Rydberg blockade on a 9×7 array, at detuning Δ = 2

63 atoms sit on a square grid of spacing 1:
  1  2  3  4  5  6  7
  8  9 10 11 12 13 14
 15 16 17 18 19 20 21
 22 23 24 25 26 27 28
 29 30 31 32 33 34 35
 36 37 38 39 40 41 42
 43 44 45 46 47 48 49
 50 51 52 53 54 55 56
 57 58 59 60 61 62 63
A radius of 1.6 blockades 206 pairs. No such pair may be doubly excited. In units of half the Rabi frequency, H = −Σ σˣᵢ − Δk on the allowed configurations, where k counts excited atoms and Δ = 2. Bound the lowest energy E₀.

Bounds, including those on Hψ/ψ, ⟨k⟩ and the cliques' levels, are rounded outwards (lower ones down, upper ones up). Widths come from the printed bounds.

Keeping the blockade only inside the cliques {1,2,8,9}, {3}, {4,5,12}, {6,7,13,14}, {10,11,17,18}, {15,16,22,23}, {19,26}, {20,21,27,28}, {24,25,31,32}, {29,30,36,37}, {33}, {34,35,42}, {38,39,45,46}, {40,41,47,48}, {43,44,50}, {49}, {51,52,58,59}, {53,54,60,61}, {55,56,62,63}, {57} enlarges the space, which can only lower the energy. Each clique is then a superatom whose drive grows as √size, with lowest level −(2 + √(4 + 4×4))/2 > −3.237, −(2 + √(4 + 4×3))/2 = −3, −(2 + √(4 + 4×2))/2 > −2.733 and −(2 + √(4 + 4×1))/2 > −2.415, so E₀ ≥ −12×3.237 − 3×3 − 2.733 − 4×2.415 = −60.237. Keeping it inside the larger parts {1…31} and {32…63}, with 45,388 and 60,326 states, certified diagonalization gives E₀ ≥ −25.217 − 25.360 = −50.577.

Off-diagonal elements are ≤ 0, so E₀ ≥ min Hψ/ψ for any ψ > 0 (Barta). The N(k) configurations with k excitations leave at most F(k) atoms free to be excited. Take ψ = 0.96ᵏ. Then Hψ/ψ (last column) is lowest for an excited set that leaves the most free:
k | N | F | −k/0.96 − 2k − 0.96F ≥
0 | 1 | 63 | −60.48
1 | 63 | 59 | −59.69
2 | 1747 | 55 | −58.89
3 | 28,185 | 51 | −58.09
4 | 294,753 | 49 | −59.21
5 | 2,108,332 | 45 | −58.41
6 | 10,614,987 | 41 | −57.61
7 | 38,168,864 | 37 | −56.82
8 | 98,534,018 | 35 | −57.94
9 | 182,342,031 | 31 | −57.14
10 | 240,275,603 | 27 | −56.34
11 | 223,171,741 | 25 | −57.46
12 | 144,498,496 | 21 | −56.66
13 | 64,688,068 | 17 | −55.87
14 | 19,960,640 | 15 | −56.99
15 | 4,225,167 | 11 | −56.19
16 | 603,008 | 9 | −57.31
17 | 55,741 | 5 | −56.51
18 | 3095 | 3 | −57.63
19 | 90 | 1 | −58.76
20 | 1 | 0 | −60.84
So this ψ gives E₀ ≥ −60.84. From above, ψ = 4.8ᵏ weights the rows by N×23.04ᵏ, mostly k = 15 (3.6%), k = 16 (11.7%), k = 17 (25.0%), k = 18 (32.0%), k = 19 (21.4%) and k = 20 (5.5%). The unrounded weights give ⟨k⟩ ≥ 17.697, so E₀ ≤ −(2 + 2/4.8)⟨k⟩ ≤ −42.76.

Now let ψ be any function of k. Barta gives E₀ ≥ −56.65 if every ratio r(k) = ψ(k+1)/ψ(k) has F(k)r(k) ≤ 56.65 − 2k − k/r(k−1). Rounding each down:
  r(0) = 56.65/63 → 0.899
  r(1) = (56.65 − 2 − 1/0.899)/59 → 0.907
  r(2) = (56.65 − 4 − 2/0.907)/55 → 0.917
  r(3) = (56.65 − 6 − 3/0.917)/51 → 0.928
  then 0.904, 0.913, 0.928, 0.948, 0.92, 0.931, 0.959, 0.927, 0.938, 0.987, 0.964, 1.008, 0.975, 1.042, 1.125, 1.761
and finally 56.65 − 40 − 20/1.761 ≈ 5.3 ≥ 0. This is a tridiagonal eigenproblem with squared off-diagonals (k+1)F(k) = 63, 118, 165, 204, 245, 270, 287, 296, 315, 310, 297, 300, 273, 238, 225, 176, 153, 90, 57, 20. Rayleigh's upper bound replaces F(k) by its mean (k+1)N(k+1)/N(k), giving 63, 111, 145, 167, 179, 181, 176, 165, 150, 132, 112, 93.2, 75.7, 60.5, 47.6, 36.5, 26.7, 18.0, 10.5, 4.44.

Barta's and Rayleigh's bounds, each optimized separately, with parameters counted after symmetry and widths relative to the 2.93 that driving provably gains below −40:
  ψ(k), from the two tridiagonal eigenvalues (20 parameters): [−56.65, −42.93], 468%
The larger parts do better from below, and narrow that to [−50.577, −42.93], 261%.

Elsewhere ψ(k) gives [−13.14, −11.79] at Δ = −4, [−33.43, −25.00] at Δ = 0 and [−401.03, −400.22] at Δ = 20. For large Δ the ends approach −20Δ − 20/Δ and −20Δ − 4.44/Δ.